Raising a lower bound one three-body moment at a time: 5 electrons in 4 orbitals of the radical anion of cyclobutanone with its C2–C5 bond stretched to 2.10 Å

C₄H₆O⁻, the radical anion of cyclobutanone (SMILES O=C1CCC1, with its heavy atoms numbered from the left), with its C2–C5 bond stretched from 1.54 to 2.10 Å. Bond lengths in Å: O–C2 1.25. We keep 5 electrons in 4 localized ROHF/6-31G orbitals of the doublet, and freeze the other 34. Filled in the mean field: 1 = π(O–C2), 2 = σ(C2–C5). Half filled: 3 = π*(O–C2). Empty: 4 = σ*(O–C2–C5).

Let a_p and b_p remove an up and a down electron from orbital p, and E_pq = a_p†a_q + b_p†b_q. Then H = Σ h_pq E_pq + ½ Σ (pq|rs) (E_pq E_rs − δ_qr E_ps) is defined by these rounded integrals, with h_pq = h_qp and (pq|rs) = (qp|rs) = (rs|pq). Any others are set to zero. That can drop small repulsion integrals. With that and the rounding, this H is only a model of the active space. Energies are in millihartree.
h11 = −1765, h22 = −1540, h33 = −1453, h44 = −1403, h12 = 13, h13 = 21, h14 = 6, h23 = 92, h24 = −181
(11|11) = 604, (11|22) = 261, (11|33) = 420, (11|44) = 406, (22|22) = 515, (22|33) = 336, (22|44) = 422, (33|33) = 474, (33|44) = 433, (44|44) = 516
(12|12) = 4, (13|13) = 101, (14|14) = 36, (23|23) = 40, (24|24) = 98, (34|34) = 38
(11|13) = 97, (11|14) = 49, (11|23) = −33, (11|24) = 69, (11|34) = 53, (22|12) = −4, (22|13) = −40, (22|14) = −19, (22|23) = 27, (22|24) = −30, (22|34) = −53, (33|12) = 9, (33|13) = −44, (33|14) = −13, (33|23) = −57, (33|24) = 73, (33|34) = 19, (44|12) = −5, (44|13) = −33, (44|14) = −24, (44|23) = −22, (44|24) = 70
(12|13) = −5, (12|14) = 3, (12|23) = −7, (12|34) = −2, (13|14) = 48, (13|23) = 17, (13|24) = −15, (13|34) = 9, (14|24) = −10, (14|34) = −2, (23|24) = −49, (23|34) = −6, (24|34) = 19

E₀ is the lowest energy of this finite-basis H for N↑ = 3 up and N↓ = 2 down electrons. Write u_p = a_p†a_p and d_p = b_p†b_p for the occupations. ⟨H⟩ is linear in the moments, the expectation values of normal-ordered products, which make up the reduced density matrices (RDMs). As H is real, we can take the state to be real, so that a product and its adjoint have the same moment. Minimizing ⟨H⟩ over all values of the moments that meet a chosen set of necessary conditions is a semidefinite program, and gives a lower bound (the variational 2-RDM method, or bootstrap).

The N-representability conditions that we impose are:
- Sum rules: ⟨(N↑ − 3)X⟩ = ⟨(N↓ − 2)X⟩ = 0, where X is 1, a_p†a_q or b_p†b_q.
- Products of occupations have the moments of some probability distribution over determinants. Any other moment has the box bounds ±0.5.
- The square O†O has ⟨O†O⟩ ≥ 0 for every real combination O of the operators in a chosen basis, so that their moment matrix ⟨A†B⟩ is positive semidefinite. It has a block for each way of changing N↑ and N↓: a†a (with b†b and 1), a†b, b†a, aa, ba, bb, a†a†, a†b†, b†b†, a, b, a† and b†. Complete blocks give the P (pair), Q (hole pair) and G (particle–hole) conditions.

This H is small enough to diagonalize, so we do that first. To make a trial state, we take the main kets of the exact lowest state, and optimize and round their amplitudes. This trial state, which we don't normalize, gives an upper bound. In its kets, pq creates the singlet pair a_p†b_q† + a_q†b_p†, pp creates a_p†b_p†, and a lone p creates a_p†.
ψ = 500|11 22 3⟩ − 53|11 44 3⟩ − 34|11 33 4⟩ + 25|22 33 4⟩ − 16|22 44 3⟩ + 14|11 24 3⟩ + 14|11 44 2⟩ + 10|11 33 2⟩ − 8|24 33 1⟩ + 7|22 33 1⟩ + 6|22 34 1⟩ + 5|11 23 4⟩ − 4|12 44 3⟩ + 3|13 22 4⟩ − 3|22 44 1⟩
Its energy is U ≈ −4555.630, and its correlation energy, counted from its first ket, is 18.6. The orbitals hold 1.99, 1.97, 1.01 and 0.03 electrons. By the gap we mean U minus the lower bound, and by a gain or loss a rise or fall of the lower bound.

Let T be a product that moves one or two electrons, and let Π project on a pattern of occupations of some spin orbitals that T leaves alone, its spectators. The Cauchy–Schwarz inequality gives |⟨ΠT⟩| ≤ √(⟨ΠT†T⟩⟨ΠTT†⟩), which is the condition from a 2×2 moment matrix. For T = a1†a2, say, T†T = u2(1 − u1) and TT† = u1(1 − u2). So the right side has the probabilities of the determinants that ΠT acts on and leads to, and our distribution gives both. With one spectator for a T that moves two electrons, or two for a T that moves one, the left sides for all the patterns share a single new three-body moment z: the average of T times the spectators' occupations. Each confines z to an interval, and if the intervals don't meet, the minimizer is ruled out.

We start with these operators in the basis:
Complete blocks: aa, ba, bb, a†a†, a†b†, b†b†
We also impose all these inequalities whose left sides have only one- and two-body moments: those with no spectator, and with one for a T that moves one electron, leaving out any whose ΠT vanishes on every determinant. The bound is then −4559.06.

At each step we add one three-body moment with its inequalities. A candidate's conflict is the highest lower end of its intervals minus the lowest upper end, which is never positive in a true state. We work it out for every new moment whose patterns can all occur. Where it is positive, we shortlist the moments with the largest conflicts, the best by a cheap score that uses ψ, and a few at random. We try each candidate by solving again, and keep the best. Those that we show or work through are picked afterwards: the winner, and a random sample of the others. Choices are made before rounding, and ties or very near ties are broken arbitrarily. Gains, losses and computed bounds follow from the rounded gaps, so a very small gain or loss shows as zero. Moments, matrix entries, weights and other diagnostics are each rounded from unrounded values, so they can disagree in the last digits, or show as zero when small. Numbers are computed in floating point unless they are called proved. Proved bounds are rounded outwards, and the windows between them come from the printed numbers, as do percentages. By the minimizer we mean the optimal moments, taken near their analytic centre if they aren't unique.

Step 1. The gap is 3.43. We try 15 candidates, and show 7.
The off-diagonal moments that lower the minimizer's energy most, relative to ψ, are ⟨u1b1†b3⟩ = −0.027 (−0.013 in ψ; coefficient 194 in ⟨H⟩, counting every term with this moment), ⟨b1†b2†b4b3⟩ = 0.10 (0.02 in ψ; coefficient −30 in ⟨H⟩), ⟨b2†b4⟩ = 0.032 (0.025 in ψ; coefficient −362 in ⟨H⟩) and ⟨a2†b1†b3a4⟩ = 0.08 (0.02 in ψ; coefficient −30 in ⟨H⟩).
The minimizer's likeliest determinants have these probabilities (and in ψ): u1u2u3d1d2 0.98 (0.98), u1u3u4d3d4 0.0072 (0.0000), u1u3u4d1d4 0.0055 (0.011), u1u3u4d1d3 0.0033 (0.0045), u2u3u4d3d4 0.0017 (0.0000), u2u3u4d2d3 0.0014 (0.0024), u1u2u3d3d4 0.0011 (0.0003).
(a) Take T = b2†b4 and z = ⟨u4d1T⟩. The minimizer has ⟨T⟩ = 0.032 (0.025 in ψ; coefficient −362 in ⟨H⟩), ⟨u4T⟩ = −0.003 (−0.0019 in ψ; coefficient 140 in ⟨H⟩) and ⟨d1T⟩ = 0.035 (0.025 in ψ; coefficient 132 in ⟨H⟩).
For u4 = 1 and d1 = 1, |z| ≤ √(0.0063 × 0.00047) = 0.002.
For u4 = 1 and d1 = 0, |⟨u4T⟩ − z| ≤ √(0.0090 × 0.0016) = 0.004, so −0.007 ≤ z ≤ 0.001.
For u4 = 0 and d1 = 1, |⟨d1T⟩ − z| ≤ √(0.00017 × 0.98) = 0.013, so 0.022 ≤ z ≤ 0.048.
For u4 = 0 and d1 = 0, |⟨T⟩ − ⟨u4T⟩ − ⟨d1T⟩ + z| ≤ √(0.0011 × 0) = 0.000, so 0.000 ≤ z ≤ 0.000.
The conflict is 0.022, and adding z gains 0.07.
(b) Take T = a1†b4†b3a3 and z = ⟨d2T⟩. The minimizer has ⟨T⟩ = −0.00025 (0.0003 in ψ; coefficient 18 in ⟨H⟩).
For d2 = 1, |z| ≤ √(0.0014 × 0) = 0.00000.
For d2 = 0, |⟨T⟩ − z| ≤ √(0 × 0.00071) = 0.00000, so −0.00025 ≤ z ≤ −0.00025.
The conflict is 0.00025, and adding z gains 0.00.
Other candidates:
T | spectators | conflict | gain
a1†a4 | d3, d4 | 0.0039 | 0.01
a2†b1†b3a4 | d2 | 0.066 | 1.12
a2†b2†b4a4 | d1 | 0.034 | 0.76
a2†b2†b4a4 | d3 | 0.034 | 0.76
b1†b2†b4b3 | u4 | 0.065 | 1.23
We keep T = b1†b2†b4b3 with spectator u4.

Step 2. The gap is 2.203. We try 15 candidates, and show 6.
(a) Take T = b2†b4 and z = ⟨u2d3T⟩. The minimizer has ⟨T⟩ = 0.0397 (0.025 in ψ; coefficient −362 in ⟨H⟩), ⟨u2T⟩ = 0.0417 (0.027 in ψ; coefficient −60 in ⟨H⟩) and ⟨d3T⟩ = −0.0039 (0.000 in ψ; coefficient 158 in ⟨H⟩).
For u2 = 1 and d3 = 1, |z| ≤ √(0.0026 × 0.0026) = 0.0026.
For u2 = 1 and d3 = 0, |⟨u2T⟩ − z| ≤ √(0.001054 × 0.975) = 0.0321, so 0.0096 ≤ z ≤ 0.0738.
For u2 = 0 and d3 = 1, |⟨d3T⟩ − z| ≤ √(0.0032 × 0.000082) = 0.0005, so −0.0044 ≤ z ≤ −0.0034.
For u2 = 0 and d3 = 0, |⟨T⟩ − ⟨u2T⟩ − ⟨d3T⟩ + z| ≤ √(0.0088 × 0.00025) = 0.0015, so −0.0034 ≤ z ≤ −0.0004.
The conflict is 0.0130, and adding z gains 0.072.
(b) Take T = a2†b2†b4a4 and z = ⟨d3T⟩. The minimizer has ⟨T⟩ = −0.1069 (−0.1036 in ψ; coefficient 196 in ⟨H⟩).
For d3 = 1, |z| ≤ √(0.0032 × 0) = 0.0000.
For d3 = 0, |⟨T⟩ − z| ≤ √(0.008809 × 0.975) = 0.0927, so −0.1996 ≤ z ≤ −0.0142.
The conflict is 0.0142, and adding z gains 0.322.
Other candidates:
T | spectators | conflict | gain
b1†b3 | u1, d4 | 0.019 | 0.047
b1†b3 | u4, d2 | 0.035 | 0.148
a2†b1†b3a4 | d2 | 0.042 | 0.419
a1†b3†b4a4 | d2 | 0.00056 | 0.006
We keep T = a2†b1†b3a4 with spectator d2.

Step 3. The gap is 1.784. We try 15 candidates, and show 9.
(a) Take T = b1†b2 and z = ⟨u2d3T⟩. The minimizer has ⟨T⟩ = 0.00058 (0.00029 in ψ; coefficient 26 in ⟨H⟩), ⟨u2T⟩ = 0.00058 (0.00053 in ψ; coefficient −8 in ⟨H⟩) and ⟨d3T⟩ = 0.00264 (−0.001 in ψ; coefficient −16 in ⟨H⟩).
For u2 = 1 and d3 = 1, |z| ≤ √(0.00255 × 0.000488) = 0.00112.
For u2 = 1 and d3 = 0, |⟨u2T⟩ − z| ≤ √(0.00167 × 0.001021) = 0.00131, so −0.00073 ≤ z ≤ 0.00189.
For u2 = 0 and d3 = 1, |⟨d3T⟩ − z| ≤ √(0.000932 × 0.00452) = 0.00205, so 0.00059 ≤ z ≤ 0.00469.
For u2 = 0 and d3 = 0, |⟨T⟩ − ⟨u2T⟩ − ⟨d3T⟩ + z| ≤ √(0.00000014 × 0.011) = 0.00004, so 0.00260 ≤ z ≤ 0.00268.
The conflict is 0.00148, and adding z gains 0.004.
(b) Take T = a2†b1†b4a4 and z = ⟨d3T⟩. The minimizer has ⟨T⟩ = 0.0192 (0.008 in ψ; coefficient −20 in ⟨H⟩).
For d3 = 1, |z| ≤ √(0.00041 × 0.00026) = 0.0003.
For d3 = 0, |⟨T⟩ − z| ≤ √(0.00000014 × 0.97) = 0.0004, so 0.0188 ≤ z ≤ 0.0196.
The conflict is 0.0185, and adding z gains 0.023.
Other candidates:
T | spectators | conflict | gain
a2†a4 | d1, d2 | 0.010 | 0.188
a2†a4 | d3, d4 | 0.010 | 0.240
b1†b3 | u4, d2 | 0.032 | 0.065
a2†b1†b4a4 | d2 | 0.018 | 0.023
b2†b3 | u2, d1 | 0.0037 | 0.006
b2†b4 | u1, d1 | 0.0014 | 0.047
b2†b4 | u4, d3 | 0.029 | 0.234
We keep T = a2†a4 with spectators d3 and d4.

Step 4. The gap is 1.544. We try 14 candidates, and show 7.
The minimizer's likeliest determinants have these probabilities (and in ψ): u1u2u3d1d2 0.97 (0.98), u1u3u4d1d4 0.011 (0.011), u1u3u4d1d3 0.0044 (0.0045), u2u3u4d2d3 0.0027 (0.0024), u1u2u3d3d4 0.0016 (0.0003), u2u3u4d2d4 0.0013 (0.0010), u1u3u4d2d3 0.0009 (0.0003).
(a) Take T = b1†b4 and z = ⟨u4d2T⟩. The minimizer has ⟨T⟩ = −0.0245 (−0.011 in ψ; coefficient 12 in ⟨H⟩), ⟨u4T⟩ = 0.0007 (0.0003 in ψ; coefficient −48 in ⟨H⟩) and ⟨d2T⟩ = −0.0235 (−0.011 in ψ; coefficient −38 in ⟨H⟩).
For u4 = 1 and d2 = 1, |z| ≤ √(0.0013 × 0.00041) = 0.0007.
For u4 = 1 and d2 = 0, |⟨u4T⟩ − z| ≤ √(0.00111 × 0.0046) = 0.0023, so −0.0016 ≤ z ≤ 0.0030.
For u4 = 0 and d2 = 1, |⟨d2T⟩ − z| ≤ √(0.000247 × 0.974) = 0.0155, so −0.0390 ≤ z ≤ −0.0080.
For u4 = 0 and d2 = 0, |⟨T⟩ − ⟨u4T⟩ − ⟨d2T⟩ + z| ≤ √(0.0016 × 0.00044) = 0.0008, so 0.0009 ≤ z ≤ 0.0025.
The conflict is 0.0089, and adding z gains 0.007.
(b) Take T = a2†b1†b4a4 and z = ⟨d2T⟩. The minimizer has ⟨T⟩ = 0.022 (0.008 in ψ; coefficient −20 in ⟨H⟩).
For d2 = 1, |z| ≤ √(0 × 0.97) = 0.000.
For d2 = 0, |⟨T⟩ − z| ≤ √(0.00062 × 0.00044) = 0.001, so 0.021 ≤ z ≤ 0.023.
The conflict is 0.021, and adding z gains 0.100.
Other candidates:
T | spectators | conflict | gain
b1†b3 | u4, d2 | 0.020 | 0.024
b2†b3 | u4, d1 | 0.0061 | 0.009
b2†b3 | u4, d4 | 0.0061 | 0.009
b2†b4 | u4, d1 | 0.011 | 0.043
a1†b2†b4a4 | d3 | 0.011 | 0.049
We keep T = a2†b1†b4a4 with spectator d2.

Step 5. The gap is 1.444. We try 15 candidates, and show 8.
(a) Take T = a1†b1†b3a4 and z = ⟨d4T⟩. The minimizer has ⟨T⟩ = −0.0540 (−0.049 in ψ; coefficient 96 in ⟨H⟩).
For d4 = 1, |z| ≤ √(0.00047 × 0.00034) = 0.0004.
For d4 = 0, |⟨T⟩ − z| ≤ √(0.002521 × 0.974) = 0.0496, so −0.1036 ≤ z ≤ −0.0044.
The conflict is 0.0040, and adding z gains 0.013.
(b) Take T = b2†b4 and z = ⟨u4d3T⟩. The minimizer has ⟨T⟩ = 0.0318 (0.025 in ψ; coefficient −362 in ⟨H⟩), ⟨u4T⟩ = −0.0021 (−0.00191 in ψ; coefficient 140 in ⟨H⟩) and ⟨d3T⟩ = −0.0025 (−0.0002 in ψ; coefficient 158 in ⟨H⟩).
For u4 = 1 and d3 = 1, |z| ≤ √(0.00084 × 0.0034) = 0.0017.
For u4 = 1 and d3 = 0, |⟨u4T⟩ − z| ≤ √(0.0117 × 0.00038) = 0.0021, so −0.0042 ≤ z ≤ 0.0000.
For u4 = 0 and d3 = 1, |⟨d3T⟩ − z| ≤ √(0.0015 × 0) = 0.0000, so −0.0025 ≤ z ≤ −0.0025.
For u4 = 0 and d3 = 0, |⟨T⟩ − ⟨u4T⟩ − ⟨d3T⟩ + z| ≤ √(0.000339 × 0.974) = 0.0182, so −0.0546 ≤ z ≤ −0.0182.
The conflict is 0.0165, and adding z gains 0.058.
Other candidates:
T | spectators | conflict | gain
a1†a4 | d2, d4 | 0.00027 | 0.004
b1†b3 | u4, d2 | 0.029 | 0.034
a3†b1†b4a4 | d3 | 0.0011 | 0.000
b2†b3 | u1, d4 | 0.00084 | 0.018
b2†b3 | u4, d1 | 0.0027 | 0.006
a1†b2†b4a4 | d1 | 0.013 | 0.060
We keep T = a1†b2†b4a4 with spectator d1.

Step 6. The gap is 1.384. We try 15 candidates, and show 8.
(a) Take T = b1†b3 and z = ⟨u4d2T⟩. The minimizer has ⟨T⟩ = −0.028 (−0.013 in ψ; coefficient 42 in ⟨H⟩), ⟨u4T⟩ = 0.001 (0.0006 in ψ; coefficient −66 in ⟨H⟩) and ⟨d2T⟩ = −0.027 (−0.013 in ψ; coefficient −66 in ⟨H⟩).
For u4 = 1 and d2 = 1, |z| ≤ √(0.0038 × 0.00037) = 0.001.
For u4 = 1 and d2 = 0, |⟨u4T⟩ − z| ≤ √(0.00048 × 0.012) = 0.002, so −0.001 ≤ z ≤ 0.003.
For u4 = 0 and d2 = 1, |⟨d2T⟩ − z| ≤ √(0.00000093 × 0.97) = 0.001, so −0.028 ≤ z ≤ −0.026.
For u4 = 0 and d2 = 0, |⟨T⟩ − ⟨u4T⟩ − ⟨d2T⟩ + z| ≤ √(0.0015 × 0.00040) = 0.001, so 0.001 ≤ z ≤ 0.003.
The conflict is 0.027, and adding z gains 0.039.
(b) Take T = b2†b4 and z = ⟨u4d1T⟩. The minimizer has ⟨T⟩ = 0.0310 (0.025 in ψ; coefficient −362 in ⟨H⟩), ⟨u4T⟩ = −0.0021 (−0.00191 in ψ; coefficient 140 in ⟨H⟩) and ⟨d1T⟩ = 0.0332 (0.025 in ψ; coefficient 132 in ⟨H⟩).
For u4 = 1 and d1 = 1, |z| ≤ √(0.0119 × 0.00037) = 0.0021.
For u4 = 1 and d1 = 0, |⟨u4T⟩ − z| ≤ √(0.00048 × 0.0038) = 0.0014, so −0.0035 ≤ z ≤ −0.0007.
For u4 = 0 and d1 = 1, |⟨d1T⟩ − z| ≤ √(0.000403 × 0.974) = 0.0198, so 0.0134 ≤ z ≤ 0.0530.
For u4 = 0 and d1 = 0, |⟨T⟩ − ⟨u4T⟩ − ⟨d1T⟩ + z| ≤ √(0.0015 × 0.00000093) = 0.0000, so 0.0001 ≤ z ≤ 0.0001.
The conflict is 0.0141, and adding z gains 0.047.
Other candidates:
T | spectators | conflict | gain
a1†a4 | d1, d2 | 0.0028 | 0.046
a1†a4 | d3, d4 | 0.0028 | 0.006
b2†b3 | u4, d1 | 0.0027 | 0.006
b2†b3 | u4, d4 | 0.0027 | 0.006
b2†b4 | u4, d3 | 0.014 | 0.047
a2†b2†b4a4 | d1 | 0.0013 | 0.015
We keep T = b2†b4 with spectators u4 and d1.

Step 7. The gap is 1.337. We try 15 candidates, and show 8.
The minimizer's likeliest determinants have these probabilities (and in ψ): u1u2u3d1d2 0.97 (0.98), u1u3u4d1d4 0.011 (0.011), u1u3u4d1d3 0.0046 (0.0045), u2u3u4d2d3 0.0029 (0.0024), u2u3u4d2d4 0.0014 (0.0010), u1u2u3d3d4 0.0013 (0.0003), u1u2u3d1d4 0.0009 (0.0008).
(a) Take T = a1†a4 and z = ⟨d3d4T⟩. The minimizer has ⟨T⟩ = −0.0057 (−0.0046 in ψ; coefficient 12 in ⟨H⟩), ⟨d3T⟩ = 0.0014 (0.0007 in ψ; coefficient −26 in ⟨H⟩) and ⟨d4T⟩ = 0.0015 (0.0006 in ψ; coefficient −48 in ⟨H⟩).
For d3 = 1 and d4 = 1, |z| ≤ √(0.000034 × 0.0013) = 0.0002.
For d3 = 1 and d4 = 0, |⟨d3T⟩ − z| ≤ √(0.0029 × 0.00048) = 0.0012, so 0.0002 ≤ z ≤ 0.0026.
For d3 = 0 and d4 = 1, |⟨d4T⟩ − z| ≤ √(0.0016 × 0.00093) = 0.0012, so 0.0003 ≤ z ≤ 0.0027.
For d3 = 0 and d4 = 0, |⟨T⟩ − ⟨d3T⟩ − ⟨d4T⟩ + z| ≤ √(0.0000187 × 0.97) = 0.0043, so 0.0043 ≤ z ≤ 0.0129.
The conflict is 0.0041, and adding z gains 0.006.
(b) Take T = b1†b4 and z = ⟨u4d2T⟩. The minimizer has ⟨T⟩ = −0.026 (−0.011 in ψ; coefficient 12 in ⟨H⟩), ⟨u4T⟩ = 0.001 (0.00033 in ψ; coefficient −48 in ⟨H⟩) and ⟨d2T⟩ = −0.026 (−0.011 in ψ; coefficient −38 in ⟨H⟩).
For u4 = 1 and d2 = 1, |z| ≤ √(0.0017 × 0.00042) = 0.001.
For u4 = 1 and d2 = 0, |⟨u4T⟩ − z| ≤ √(0.00040 × 0.0049) = 0.001, so 0.000 ≤ z ≤ 0.002.
For u4 = 0 and d2 = 1, |⟨d2T⟩ − z| ≤ √(0 × 0.97) = 0.000, so −0.026 ≤ z ≤ −0.026.
For u4 = 0 and d2 = 0, |⟨T⟩ − ⟨u4T⟩ − ⟨d2T⟩ + z| ≤ √(0.0013 × 0.000090) = 0.000, so 0.001 ≤ z ≤ 0.001.
The conflict is 0.027, and adding z gains 0.087.
Other candidates:
T | spectators | conflict | gain
a1†a4 | d1, d2 | 0.0042 | 0.047
b1†b3 | u4, d2 | 0.0052 | 0.007
b1†b4 | u1, d2 | 0.010 | 0.024
b1†b4 | u4, d3 | 0.026 | 0.087
b2†b3 | u4, d4 | 0.017 | 0.050
b3†b4 | u3, d1 | 0.00035 | 0.007
We keep T = b1†b4 with spectators u4 and d2.

Step 8. The gap is 1.250. We try 15 candidates, and show 6.
(a) Take T = b1†b3 and z = ⟨u4d2T⟩. The minimizer has ⟨T⟩ = −0.0247 (−0.013 in ψ; coefficient 42 in ⟨H⟩), ⟨u4T⟩ = 0.0016 (0.0006 in ψ; coefficient −66 in ⟨H⟩) and ⟨d2T⟩ = −0.0241 (−0.013 in ψ; coefficient −66 in ⟨H⟩).
For u4 = 1 and d2 = 1, |z| ≤ √(0.0039 × 0.00044) = 0.0013.
For u4 = 1 and d2 = 0, |⟨u4T⟩ − z| ≤ √(0.00039 × 0.0119) = 0.0022, so −0.0006 ≤ z ≤ 0.0038.
For u4 = 0 and d2 = 1, |⟨d2T⟩ − z| ≤ √(0.0000835 × 0.97) = 0.0090, so −0.0331 ≤ z ≤ −0.0151.
For u4 = 0 and d2 = 0, |⟨T⟩ − ⟨u4T⟩ − ⟨d2T⟩ + z| ≤ √(0.0011 × 0.00093) = 0.0010, so 0.0012 ≤ z ≤ 0.0032.
The conflict is 0.0163, and adding z gains 0.029.
(b) Take T = b2†b3 and z = ⟨u2d4T⟩. The minimizer has ⟨T⟩ = −0.0251 (−0.018 in ψ; coefficient 184 in ⟨H⟩), ⟨u2T⟩ = −0.0265 (−0.019 in ψ; coefficient 54 in ⟨H⟩) and ⟨d4T⟩ = 0.0012 (0.0002 in ψ; coefficient −82 in ⟨H⟩).
For u2 = 1 and d4 = 1, |z| ≤ √(0.00134 × 0.0015) = 0.0014.
For u2 = 1 and d4 = 0, |⟨u2T⟩ − z| ≤ √(0.000629 × 0.974) = 0.0248, so −0.0513 ≤ z ≤ −0.0017.
For u2 = 0 and d4 = 1, |⟨d4T⟩ − z| ≤ √(0.00015 × 0.00015) = 0.0001, so 0.0011 ≤ z ≤ 0.0013.
For u2 = 0 and d4 = 0, |⟨T⟩ − ⟨u2T⟩ − ⟨d4T⟩ + z| ≤ √(0.0047 × 0.00038) = 0.0013, so −0.0015 ≤ z ≤ 0.0011.
The conflict is 0.0028, and adding z gains 0.002.
Other candidates:
T | spectators | conflict | gain
a1†a2 | d1, d4 | 0.0016 | 0.005
a1†a4 | d1, d2 | 0.0055 | 0.029
b2†b3 | u4, d1 | 0.0076 | 0.016
b2†b3 | u4, d4 | 0.0076 | 0.016
We keep T = b1†b3 with spectators u4 and d2.

Step 9. The gap is 1.221. We try 14 candidates, and show 9.
(a) Take T = a1†a4 and z = ⟨d1d4T⟩. The minimizer has ⟨T⟩ = −0.0083 (−0.005 in ψ; coefficient 12 in ⟨H⟩), ⟨d1T⟩ = −0.0101 (−0.006 in ψ; coefficient 98 in ⟨H⟩) and ⟨d4T⟩ = 0.0009 (0.0006 in ψ; coefficient −48 in ⟨H⟩).
For d1 = 1 and d4 = 1, |z| ≤ √(0.00014 × 0.0010) = 0.0004.
For d1 = 1 and d4 = 0, |⟨d1T⟩ − z| ≤ √(0.0000236 × 0.97) = 0.0048, so −0.0149 ≤ z ≤ −0.0053.
For d1 = 0 and d4 = 1, |⟨d4T⟩ − z| ≤ √(0.0013 × 0.00121) = 0.0013, so −0.0004 ≤ z ≤ 0.0022.
For d1 = 0 and d4 = 0, |⟨T⟩ − ⟨d1T⟩ − ⟨d4T⟩ + z| ≤ √(0.0029 × 0.00039) = 0.0011, so −0.0020 ≤ z ≤ 0.0002.
The conflict is 0.0049, and adding z gains 0.010.
(b) Take T = b2†b3 and z = ⟨u2d1T⟩. The minimizer has ⟨T⟩ = −0.0251 (−0.018 in ψ; coefficient 184 in ⟨H⟩), ⟨u2T⟩ = −0.0265 (−0.019 in ψ; coefficient 54 in ⟨H⟩) and ⟨d1T⟩ = −0.0262 (−0.018 in ψ; coefficient −56 in ⟨H⟩).
For u2 = 1 and d1 = 1, |z| ≤ √(0.000388 × 0.974) = 0.0194.
For u2 = 1 and d1 = 0, |⟨u2T⟩ − z| ≤ √(0.00125 × 0.0015) = 0.0014, so −0.0279 ≤ z ≤ −0.0251.
For u2 = 0 and d1 = 1, |⟨d1T⟩ − z| ≤ √(0.0048 × 0.00038) = 0.0014, so −0.0276 ≤ z ≤ −0.0248.
For u2 = 0 and d1 = 0, |⟨T⟩ − ⟨u2T⟩ − ⟨d1T⟩ + z| ≤ √(0.000084 × 0.00014) = 0.0001, so −0.0277 ≤ z ≤ −0.0275.
The conflict is 0.0081, and adding z gains 0.014.
Other candidates:
T | spectators | conflict | gain
a1†a2 | d1, d2 | 0.0018 | 0.026
a1†a2 | d1, d4 | 0.0020 | 0.010
a1†a2 | d3, d4 | 0.0018 | 0.026
a1†a4 | d3, d4 | 0.0056 | 0.012
b1†b3 | u1, d2 | 0.00034 | 0.007
b2†b3 | u4, d1 | 0.016 | 0.050
b2†b3 | u4, d4 | 0.016 | 0.050
We keep T = b2†b3 with spectators u4 and d1.

Step 10. The gap is 1.171. We try 13 candidates, and show 9.
The minimizer's likeliest determinants have these probabilities (and in ψ): u1u2u3d1d2 0.97 (0.98), u1u3u4d1d4 0.011 (0.011), u1u3u4d1d3 0.0047 (0.0045), u2u3u4d2d3 0.0028 (0.0024), u2u3u4d2d4 0.0013 (0.0010), u1u2u3d3d4 0.0010 (0.0003), u1u2u3d1d4 0.0009 (0.0008).
(a) Take T = a1†a2 and z = ⟨d3d4T⟩. The minimizer has ⟨T⟩ = 0.00163 (0.00197 in ψ; coefficient 26 in ⟨H⟩), ⟨d3T⟩ = 0.00152 (0.0008 in ψ; coefficient 18 in ⟨H⟩) and ⟨d4T⟩ = 0.00173 (0.0011 in ψ; coefficient −10 in ⟨H⟩).
For d3 = 1 and d4 = 1, |z| ≤ √(0.000058 × 0.000057) = 0.00006.
For d3 = 1 and d4 = 0, |⟨d3T⟩ − z| ≤ √(0.002824 × 0.00555) = 0.00396, so −0.00244 ≤ z ≤ 0.00548.
For d3 = 0 and d4 = 1, |⟨d4T⟩ − z| ≤ √(0.001412 × 0.01138) = 0.00401, so −0.00228 ≤ z ≤ 0.00574.
For d3 = 0 and d4 = 0, |⟨T⟩ − ⟨d3T⟩ − ⟨d4T⟩ + z| ≤ √(0.000026 × 0.00041) = 0.00010, so 0.00152 ≤ z ≤ 0.00172.
The conflict is 0.00146, and adding z gains 0.017.
(b) Take T = b1†b2 and z = ⟨u2d3T⟩. The minimizer has ⟨T⟩ = 0.00019 (0.00029 in ψ; coefficient 26 in ⟨H⟩), ⟨u2T⟩ = 0.00093 (0.0005 in ψ; coefficient −8 in ⟨H⟩) and ⟨d3T⟩ = 0.00401 (−0.001 in ψ; coefficient −16 in ⟨H⟩).
For u2 = 1 and d3 = 1, |z| ≤ √(0.00315 × 0.000788) = 0.00158.
For u2 = 1 and d3 = 0, |⟨u2T⟩ − z| ≤ √(0.001488 × 0.00183) = 0.00165, so −0.00072 ≤ z ≤ 0.00258.
For u2 = 0 and d3 = 1, |⟨d3T⟩ − z| ≤ √(0.000833 × 0.00471) = 0.00198, so 0.00203 ≤ z ≤ 0.00599.
For u2 = 0 and d3 = 0, |⟨T⟩ − ⟨u2T⟩ − ⟨d3T⟩ + z| ≤ √(0.000136 × 0.01124) = 0.00124, so 0.00351 ≤ z ≤ 0.00599.
The conflict is 0.00193, and adding z gains 0.039.
Other candidates:
T | spectators | conflict | gain
a1†a4 | d1, d2 | 0.0055 | 0.012
a1†a4 | d1, d4 | 0.0051 | 0.011
a1†a4 | d3, d4 | 0.0055 | 0.012
b1†b2 | u1, d3 | 0.0021 | 0.050
b1†b2 | u1, d4 | 0.0021 | 0.050
a3†b1†b4a4 | d2 | 0.0014 | 0.000
a3†b2†b4a4 | d1 | 0.0025 | 0.005
We keep T = b1†b2 with spectators u1 and d3.

With 10 three-body moments, the bound is −4556.751 and the gap is 1.121. We stop here to keep the program small. This is what each of the earlier moments is now worth:
T | spectators | gain when added | loss if removed now
b1†b2†b4b3 | u4 | 1.23 | 0.500
a2†b1†b3a4 | d2 | 0.419 | 0.437
a2†a4 | d3, d4 | 0.240 | 0.098
a2†b1†b4a4 | d2 | 0.100 | 0.075
a1†b2†b4a4 | d1 | 0.060 | 0.069
b2†b4 | u4, d1 | 0.047 | 0.138
b1†b4 | u4, d2 | 0.087 | 0.098
b1†b3 | u4, d2 | 0.029 | 0.073
b2†b3 | u4, d1 | 0.050 | 0.073
Adding all the 230 other such moments whose patterns can all occur would leave a gap of 1.024.
For comparison, complete P, Q and G conditions with our distribution over determinants but none of these inequalities would leave a gap of 0.055. Adding the T1 and T2 conditions as well, ⟨O†O + OO†⟩ ≥ 0 for every cubic O, would leave 0.020.

The sum-of-squares certificate for the conditions that we chose, rounded to rational numbers and verified in exact arithmetic, proves E₀ ≥ −4556.751.

With the trial state, we have proved −4556.751 ≤ E₀ ≤ −4555.629, a window of 1.122, or 6.0% of ψ's correlation energy. Our earlier diagonalization gave E₀ ≈ −4555.650, so the lower bound is off by 1.101 and the upper by 0.021.